Bounds on ground-state correlations in the attractive Hubbard model on the two-leg ladder at n = 2/3

Spin-½ electrons move on an infinite one-dimensional lattice with sites A and B in each cell. Each cell's bonds, with the far end's cell offset in brackets, are of two types:
  α (legs): A–A(1), B–B(1), with t = 1
  β (rungs): A–B, with t = 0.5
Each site has three bonds.

  H = −Σ_bonds t T_ij + Σ_sites U d_i,

with T_ij = Σ_σ (c†_iσ c_jσ + h.c.), n_i = n_i↑ + n_i↓ and d_i = n_i↑ n_i↓. Here U = −8. There are n = 2/3 electrons per site, or 4/3 per cell, and e is the ground-state energy per site. What can be proved about ⟨d(A0)⟩ and ⟨S(A0)·S(A1)⟩, with S_i the spin at i, and about other local means, in any ground state averaged over the translations and point symmetries of H? Sites are named by position, so B1 is site B of cell 1.

Bounds and proved ranges are rounded outwards (lower ends down, upper ends up). Percentages and ratios come from the printed numbers.

Averaging also over spin rotations changes none of the means bounded here. The state's expectation values (moments) have the given density, and obey four more kinds of constraint. Minimizing and maximizing a mean over all symmetric moments that do so is a semidefinite program, whose dual certifies the range.

Positivity: ⟨O†O⟩ ≥ 0 for every O on one bond, and for all linear combinations of the following. Operators are taken from windows: those of radius 0 to 5, counted in bonds, around the sites A0 A1 hold 2, 6, 10, 14, 18 and 22 sites. The largest supplies c_i; b_i. That of radius 1 supplies S_i; {n_i, n_i²}; c_i c_i; c†_i c_j; c_i c_j; ñ_i c_j; S_i c_j; c†_i c_j c_j; S_i S_j. Here a pair i, j is a bond; ñ_i = n_i − 1; b_iσ = (2n_i,−σ − 1)c_iσ. Adjoints and all spin components are included. Positivity is also imposed for all O on the sites A0 B0 A1 B1. These involve 713 moments and give e ≥ −3.0003.

Energy: a ground state lies below every trial state. Uncorrelated sites, filled at random so as to minimize just the on-site terms, have energy −8/3. A BCS state (on-site pair amplitudes up to 0.44) gives e ≤ −2.8843. Matrix-product states of bond dimension 16, 40 and 100 give e ≤ −2.9448, −2.9593 and −2.9611. So the moments' energy is held below −2.9611.

Stationarity: ⟨[H, O]⟩ = 0 for every number-conserving O. A search among O of low degree gave 16 independent equations with no new moments, raising the bound to −2.9994. Examples follow. We write P_ij = c†_i↑ c†_i↓ c_j↓ c_j↑ + h.c., X_ij = Σ_σ (c†_iσ c_jσ + h.c.) n_i,−σ, Y_ij = Σ_σ (c†_iσ c_jσ + h.c.)(n_i,−σ − n_j,−σ)², S_ij = ½ c†_i σ c_j + h.c. (σ being the Pauli matrices) and R_kij = c†_k↑ c†_k↓ (c_i↓ c_j↑ + c_j↓ c_i↑) + h.c.
O = Σ_σ n_i,−σ c†_iσ c_jσ − h.c., with i = A2, j = A1, gives after merging equivalent terms
  4⟨d(A1)⟩ − ⟨n(A1) n(A2)⟩ + 4⟨S(A1)·S(A2)⟩ + 2⟨P(A1,A2)⟩ − 4⟨Y(A1,A2)⟩ + 0.5⟨X(A1,B2)⟩ + ⟨X(A0,A2)⟩ − 0.25⟨n(A2) T(A1,B2)⟩ + ⟨S(A2)·S(A1,B2)⟩ + 0.5⟨R(A2,A1,B2)⟩ − 0.5⟨n(A2) T(A1,A3)⟩ + 2⟨S(A2)·S(A1,A3)⟩ + ⟨R(A2,A1,A3)⟩ = 0.
From the best trial state's unrounded means these terms are about 1.202, −0.128, −0.085, 0.945, −1.929, 0.003, 0.024, −0.003, −0.016, 0.007, −0.003, −0.082 and 0.067, with sum 0.002. Without stationarity, the moments found at the lowest and highest ⟨d(A0)⟩ make it −0.78 and 0.90.
O = Σ_σ n_i,−σ c†_iσ c_jσ − h.c., with i = B0, j = A0, gives after merging equivalent terms
  2⟨d(A0)⟩ − 0.5⟨n(A0) n(B0)⟩ + 2⟨S(A0)·S(B0)⟩ + ⟨P(A0,B0)⟩ − 4⟨Y(A0,B0)⟩ + 2⟨X(A0,B1)⟩ − ⟨n(B0) T(A0,B1)⟩ + 4⟨S(B0)·S(A0,B1)⟩ + 2⟨R(B0,A0,B1)⟩ = 0.
From the best trial state's unrounded means these terms are about 0.601, −0.184, −0.007, 0.235, −0.610, 0.012, −0.013, −0.063 and 0.029, which cancel to three decimals. Without stationarity, the moments found at the lowest and highest ⟨d(A0)⟩ make it −0.25 and 0.30.

Stability: the state is a ground state of H − μN for some chemical potential μ, so ⟨O†[H − μN, O]⟩ ≥ 0. This is imposed for linear combinations of one-site operators from the window of radius 1. Since μ is unknown, they have to conserve N. For Hermitian O it is the sum rule ⟨[O, [H, O]]⟩ ≥ 0:
  O = d(A0) gives 0.5⟨X(A0,B0)⟩ + 2⟨X(A0,A1)⟩ ≥ 0;
  O = n(A0) gives 0.5⟨T(A0,B0)⟩ + 2⟨T(A0,A1)⟩ ≥ 0.

The table has the proved ranges as constraints are added, and then as some are weakened again.
constraints | ⟨d(A0)⟩ | ⟨S(A0)·S(A1)⟩ | seconds
single bonds and energy | 0.1618 to 0.3303 | −0.2572 to 0.0032 | 0.1
positivity and energy | 0.2691 to 0.3169 | −0.0433 to −0.0090 | 5
+ stationarity | 0.2817 to 0.3046 | −0.0321 to −0.0168 | 5
+ stability | 0.2817 to 0.3046 | −0.0321 to −0.0168 | 5
all four, with the mean-field ceiling −2.8843 | 0.2638 to 0.3139 | −0.0427 to −0.0091 | 5
no energy ceiling | 0.0000 to 0.3334 | −0.2716 to 0.1667 | 4
no energy ceiling and no stability | 0.0000 to 0.3334 | −0.3113 to 0.1667 | 4
For ⟨d(A0)⟩, stationarity narrows the range by 52%. With no ceiling it is 15 times as wide. For ⟨S(A0)·S(A1)⟩, stationarity narrows the range by 55%. With no ceiling it is 29 times as wide, and there stability cuts 8.3% of the range.

With all constraints, the proved ranges are these, beside uncertified values.
mean | bonds apart | proved range | best trial state | mean field
⟨d(A0)⟩ | 0 | 0.2817 to 0.3046 | 0.3005 | 0.3073
⟨T(A0,A1)⟩ | 1 | 0.459 to 0.638 | 0.514 | 0.426
⟨T(A0,B0)⟩ | 1 | −0.020 to 0.399 | 0.173 | 0.00001
⟨T(A0,A2)⟩ | 2 | −0.051 to 0.276 | 0.099 | 0.054
⟨T(A0,B1)⟩ | 2 | −0.059 to 0.195 | 0.053 | 0.000
⟨S(A0)·S(A1)⟩ | 1 | −0.0321 to −0.0168 | −0.0213 | −0.0192
⟨S(A0)·S(B0)⟩ | 1 | −0.020 to 0.006 | −0.003 | 0.000
⟨S(A0)·S(B1)⟩ | 2 | −0.024 to 0.012 | −0.0005 | 0.000
⟨S(A0)·S(A2)⟩ | 2 | −0.023 to 0.020 | −0.001 | −0.0004
⟨n(A0) n(A1)⟩ | 1 | 0.028 to 0.380 | 0.128 | 0.425
⟨n(A0) n(B0)⟩ | 1 | 0.028 to 0.937 | 0.368 | 0.444
⟨n(A0) n(A2)⟩ | 2 | 0.000 to 1.063 | 0.413 | 0.444
⟨n(A0) n(B1)⟩ | 2 | 0.035 to 1.043 | 0.457 | 0.444
⟨n(A0) n(A3)⟩ | 3 | 0.000 to 1.214 | 0.473 | 0.444
⟨P(A0,A1)⟩ | 1 | 0.264 to 0.572 | 0.472 | 0.415
⟨P(A0,B0)⟩ | 1 | −0.469 to 0.570 | 0.235 | −0.392

The sign of the spin correlation is antiferromagnetic for ⟨S(A0)·S(A1)⟩, and left open for ⟨S(A0)·S(B0)⟩, ⟨S(A0)·S(B1)⟩ and ⟨S(A0)·S(A2)⟩. The ranges exclude the mean-field value of ⟨d(A0)⟩, ⟨T(A0,A1)⟩ and ⟨n(A0) n(A1)⟩. The energy itself is known to 13% of the 0.2944 gained over the uncorrelated sites: −2.9994 ≤ e ≤ −2.9611.